Bose–Hubbard model on the fluorite lattice at filling 3/4

Each site of the infinite fluorite lattice (fcc A sites, bonded to B sites in all the tetrahedral holes) holds any number of bosons, n = b†b. An A site (1/3 of all) has 8 neighbours, and a B site has 4 neighbours.
H = −Σ_⟨ij⟩ K_ij + Σ u_i, with K_ij = b_i†b_j + h.c. and u = 15n(n − 1).
Bound e, the lowest energy per site at mean density ⟨n⟩ = 3/4.

Bounds and percentage ranges are rounded outwards (lower ends down, upper ends up). Gaps and other percentages come from the printed numbers.

Anderson's bound writes H as a sum of overlapping cluster Hamiltonians h, each at least its lowest level. A chemical potential handles the density: replacing u by v = u − 1.73n shifts e by −1.2975. Each h conserves N = Σ n, so small N can be diagonalized (levels at or near the minimum are rounded down, to certified floors). For the tail of large N, h is bounded by a sum of one-site floors, since ±K_ij ≤ n_i + n_j.
A bond, from A to B, has h = −K₁₂ + (1/8)v₁ + ¼v₂. On |0, 2⟩, |1, 1⟩, |2, 0⟩ it is [6.635, −√2, 0; −√2, −0.64875, −√2; 0, −√2, 3.3175]. For N = 0…2 the lowest levels are 0, −1.3303, −1.3302. For whole n the floor is 1.875n² − 3.09125n ≥ 3n − 4.6825 on A and 3.75n² − 5.1825n ≥ 3n − 4.4325 on B, so h ≥ 3N − 9.115, which is at least −0.115 from N = 3 on. So e ≥ 1.2975 + 8/3 × (−1.3303) ≥ −2.250.

For the star of bonds around an A site, let h be u − 1.44n at the centre, plus the mean of 2u − 2.88n − 8K over its 8 neighbours. For N = 0…10 the lowest levels are 0, −3.78, −5.429, −6.613, −7.475, −8.059, −8.3677, −8.366, −7.955, −6.742, −1.637. For whole n the floor is 15n² − 24.44n ≥ 6n − 15.44 on the centre and 3.75n² − 5.11n ≥ 6n − 7.36 on each of 8 tips, so h ≥ 6N − 74.32, which is at least −8.32 from N = 11 on. The stars add up to H with u replaced by u − 1.44n, so e ≥ 1.08 + 1/3 × (−8.3677) ≥ −1.710.

Trial states bound e from above. The best Gutzwiller product of one-site states that was found has probabilities P(0), P(1), … ≈ 0.299, 0.673, 0.028, <0.001, … with |⟨b⟩| = 0.65 on A, and 0.252, 0.737, 0.011, <0.001, … with |⟨b⟩| = 0.56 on B. From its unrounded amplitudes, on-site energy 0.519 and hopping −1.938 give e ≤ −1.419. Products of clusters of 2 and 1 sites, holding 1/8 of the bonds, give −1.433. Those of 4 sites, holding 5/16 of the bonds, give −1.454.

In the table, a cluster's bonds first have equal weights within a class, each with its share of its ends. Then each u, n and bond gets its own weight. The chemical potential is optimized for every entry. Sectors up to the listed N (lower for a row's smaller clusters) are certified one by one, on symmetric states, which hold the lowest level by Perron–Frobenius. A double star is a bond and every bond that touches it. Gaps from the reweighted bounds to −1.454 are relative to T = 1.97, the size of the hopping energy in the cluster product.
clusters | sites | N ≤ | states in the largest sector | e ≥ (equal) | e ≥ (reweighted) | gap | seconds
bonds | 2 | 24 | 25 | −2.250 | −2.250 | 40% | 0.1
4-rings | 4 | 7 | 40 | −2.046 | −2.046 | 30% | 0.06
two 4-rings on one bond | 6 | 10 | 1547 | −1.844 | −1.832 | 19% | 0.6
stars | 9, 5 | 14 | 463 | −1.768 | −1.710 | 13% | 0.6
double stars | 12 | 22 | 215106 | −1.717 | −1.681 | 12% | 240

Once averaged over the lattice's symmetries, a state has the same ⟨n⟩, ⟨u⟩ and ⟨K⟩ throughout each class, and reweighting exploits that. The optimum of the equally weighted double stars has these uncertified averages:
part | averages | its best share of the class's u or K
α: 1 B site of degree 4 | ⟨n⟩ = 0.76, ⟨u⟩ = 0.35 | 0.29
β: 1 A site of degree 8 | ⟨n⟩ = 0.73, ⟨u⟩ = 0.91 | 0.92
γ: 7 B sites of degree 1 | ⟨n⟩ = 0.76, ⟨u⟩ = 0.34 | 0.71
δ: 3 A sites of degree 1 | ⟨n⟩ = 0.74, ⟨u⟩ = 0.80 | 0.08
1 bond α–β | ⟨K⟩ = 0.66 | 0.18
7 bonds β–γ | ⟨K⟩ = 0.84 | 0.72
3 bonds α–δ | ⟨K⟩ = 0.89 | 0.10
After reweighting, ⟨u⟩ = 0.34 on B sites, ⟨u⟩ = 0.88 on A sites and ⟨K⟩ = 0.83 on bonds. Leaving the weights of n, of u or of the bonds unoptimized gives −1.685, −1.695 or −1.717. With all weights free, also making equivalent sites agree on every P(n) up to n = 4 adds nothing visible. At the reweighted optimum (−1.681) the 12-site cluster has N = 9. Thus −1.681 ≤ e ≤ −1.454, and the Gutzwiller bound is too high by 1.7% to 14% of T.

With the hopping scaled by s, using reweighted stars:
s | e ≥ | Gutzwiller e ≤ | its largest |⟨b⟩|
1/4 | −0.331 | −0.274 | 0.50
1/2 | −0.727 | −0.595 | 0.55
3/4 | −1.186 | −0.972 | 0.60
5/4 | −2.301 | −1.943 | 0.70
3/2 | −2.955 | −2.542 | 0.74
2 | −4.430 | −3.936 | 0.80
As e is concave in s, the true hopping energy at s = 1 is at least (−4.43 + 1.454)/1 = −2.976 and at most (−1.454 + 0.331)/0.75 < −1.497.